The second gap of the optical superlattice 5 cos 2x + 6 cos 6x + 15 cos 8x

An atom on the infinite line has H = −d²/dx² + V with V = 5 cos 2x + 6 cos 6x + 15 cos 8x, of period π, in recoil units. Bound the gap between bands 2 and 3.

Bounds are rounded outwards (lower ones down, upper ones up). Percentages, and bounds on the gap for this V, come from the printed numbers.

V is even, so by Floquet theory gap n lies between the levels aₙ and bₙ that grow out of cos nx and sin nx. Here they are a₂ and b₂, of period π. Subdividing the period proves V ≥ v = −16.2, against −26 from the amplitudes alone.

a₂ is the second level among 1, cos 2x, cos 4x, …, where
V × 1 = 5 cos 2x + 6 cos 6x + 15 cos 8x
V cos 2x = 2.5 + 5.5 cos 4x + 7.5 cos 6x + 3 cos 8x + 7.5 cos 10x
V cos 4x = 5.5 cos 2x + 7.5 cos 4x + 2.5 cos 6x + 3 cos 10x + 7.5 cos 12x
V cos 6x = 3 + 7.5 cos 2x + 2.5 cos 4x + 2.5 cos 8x + 3 cos 12x + 7.5 cos 14x
V cos 8x = 7.5 + 3 cos 2x + 2.5 cos 6x + 2.5 cos 10x + 3 cos 14x + 7.5 cos 16x
Twice the mean of f(H − E)g, for f and g up to cos 8x, is the matrix

  [−2E, 5, 0, 6, 15]
  [5, 4 − E, 5.5, 7.5, 3]
  [0, 5.5, 23.5 − E, 2.5, 0]
  [6, 7.5, 2.5, 36 − E, 2.5]
  [15, 3, 0, 2.5, 64 − E]

At E = 2.22 its pivots in Gaussian elimination (exact in sign) are −4.44, 7.41, 17.2, 10.7 and −0.814. As two are negative, min–max gives a₂ < 2.22. On the omitted waves H − E ≥ q² + v − E, where q ≥ 10 is the wave number. So the Schur complement is at least the matrix minus Σ uuᵀ/(q² + v − E), with u each wave's column of couplings. For the lower bound take E = 1.78:

omitted | u | denominator
cos 10x | (0, 7.5, 3, 0, 2.5) | 100 − 16.2 − 1.78 = 82.02
cos 12x | (0, 0, 7.5, 3, 0) | 144 − 16.2 − 1.78 = 126.02
cos 14x | (0, 0, 0, 7.5, 3) | 196 − 16.2 − 1.78 = 178.02
cos 16x | (0, 0, 0, 0, 7.5) | 256 − 16.2 − 1.78 = 238.02

The entries that change are
(2, 2): 2.22 − 56.25/82.02 ≈ 1.5342
(2, 3): 5.5 − 22.5/82.02 ≈ 5.2257
(2, 5): 3 − 18.75/82.02 ≈ 2.7714
(3, 3): 21.72 − 9/82.02 − 56.25/126.02 ≈ 21.1639
(3, 4): 2.5 − 22.5/126.02 ≈ 2.3215
(3, 5): 0 − 7.5/82.02 ≈ −0.0914
(4, 4): 34.22 − 9/126.02 − 56.25/178.02 ≈ 33.8326
(4, 5): 2.5 − 22.5/178.02 ≈ 2.3736
(5, 5): 62.22 − 6.25/82.02 − 9/178.02 − 56.25/238.02 ≈ 61.8569

The pivots become −3.56, 8.56, 18.0, 11.2 and 0.671. As only one is negative, a₂ ≥ 1.78.

b₂ is the lowest level among sin 2x, sin 4x, sin 6x, …, where
V sin 2x = −0.5 sin 4x − 7.5 sin 6x + 3 sin 8x + 7.5 sin 10x
V sin 4x = −0.5 sin 2x − 7.5 sin 4x + 2.5 sin 6x + 3 sin 10x + 7.5 sin 12x
V sin 6x = −7.5 sin 2x + 2.5 sin 4x + 2.5 sin 8x + 3 sin 12x + 7.5 sin 14x
V sin 8x = 3 sin 2x + 2.5 sin 6x + 2.5 sin 10x + 3 sin 14x + 7.5 sin 16x
V sin 10x = 7.5 sin 2x + 3 sin 4x + 2.5 sin 8x + 2.5 sin 12x + 3 sin 16x + 7.5 sin 18x
Up to sin 10x the matrix is

  [4 − E, −0.5, −7.5, 3, 7.5]
  [−0.5, 8.5 − E, 2.5, 0, 3]
  [−7.5, 2.5, 36 − E, 2.5, 0]
  [3, 0, 2.5, 64 − E, 2.5]
  [7.5, 3, 0, 2.5, 100 − E]

At E = 1.61 its pivots are 2.39, 6.79, 10.7, 45.5 and −0.490. As one is negative, b₂ < 1.61. For the lower bound take E = 1.58:

omitted | u | denominator
sin 12x | (0, 7.5, 3, 0, 2.5) | 144 − 16.2 − 1.58 = 126.22
sin 14x | (0, 0, 7.5, 3, 0) | 196 − 16.2 − 1.58 = 178.22
sin 16x | (0, 0, 0, 7.5, 3) | 256 − 16.2 − 1.58 = 238.22
sin 18x | (0, 0, 0, 0, 7.5) | 324 − 16.2 − 1.58 = 306.22

The entries that change are
(2, 2): 6.92 − 56.25/126.22 ≈ 6.474
(2, 3): 2.5 − 22.5/126.22 ≈ 2.322
(2, 5): 3 − 18.75/126.22 ≈ 2.851
(3, 3): 34.42 − 9/126.22 − 56.25/178.22 ≈ 34.033
(3, 4): 2.5 − 22.5/178.22 ≈ 2.374
(3, 5): 0 − 7.5/126.22 ≈ −0.059
(4, 4): 62.42 − 9/178.22 − 56.25/238.22 ≈ 62.133
(4, 5): 2.5 − 22.5/238.22 ≈ 2.406
(5, 5): 98.42 − 6.25/126.22 − 9/238.22 − 56.25/306.22 ≈ 98.149

The pivots become 2.42, 6.37, 10.7, 45.8 and 1.70. As none is negative, b₂ ≥ 1.58.

So 0.17 ≤ a₂ − b₂ ≤ 0.64. With other numbers of waves in each sector:

waves | b₂ | a₂ | uncertainty/gap | time
2 | [0.2, 4.0] | [−2.8, 6.1] | 4947% | 3 ms
3 | [1.39, 2.33] | [0.0, 5.0] | 2314% | 2 ms
4 | [1.48, 2.14] | [1.5, 3.1] | 880% | 2 ms
5 | [1.589, 1.608] | [1.78, 2.22] | 179% | 2 ms
6 | [1.589, 1.605] | [1.840, 1.904] | 31% | 2 ms
7 | [1.5908, 1.5936] | [1.845, 1.872] | 12% | 2 ms
8 | [1.5909, 1.5921] | [1.8474, 1.8519] | 2.2% | 2 ms
9 | [1.591013, 1.591028] | [1.84773, 1.84824] | 0.20% | 3 ms
10 | [1.5910137, 1.5910201] | [1.847756, 1.847831] | 0.032% | 3 ms
11 | [1.5910138, 1.5910152] | [1.847759, 1.847777] | 0.0076% | 2 ms
12 | [1.59101389, 1.59101417] | [1.8477599, 1.8477618] | 0.00085% | 2 ms

The gap therefore lies in [0.25674573, 0.25674791]. The table's percentages take the gap as 0.25674682.

Perturbatively, a₂ − b₂ is about twice the amplitude for scattering from wave number −2 to 2. Keeping only forward steps:
−2 → 0 → 2: 2.5×2.5/4 ≈ 1.563
Twice that is about 3.13, which is 12.2 times the true value.

Changing one amplitude:

amplitude of cos 8x | a₂ − b₂
−15 | [0.220, 0.221]
0 | [0.311, 0.312]
7.5 | [0.297, 0.298]
15 | [0.256, 0.257]
30 | [0.163, 0.164]
45 | [0.0932, 0.0933]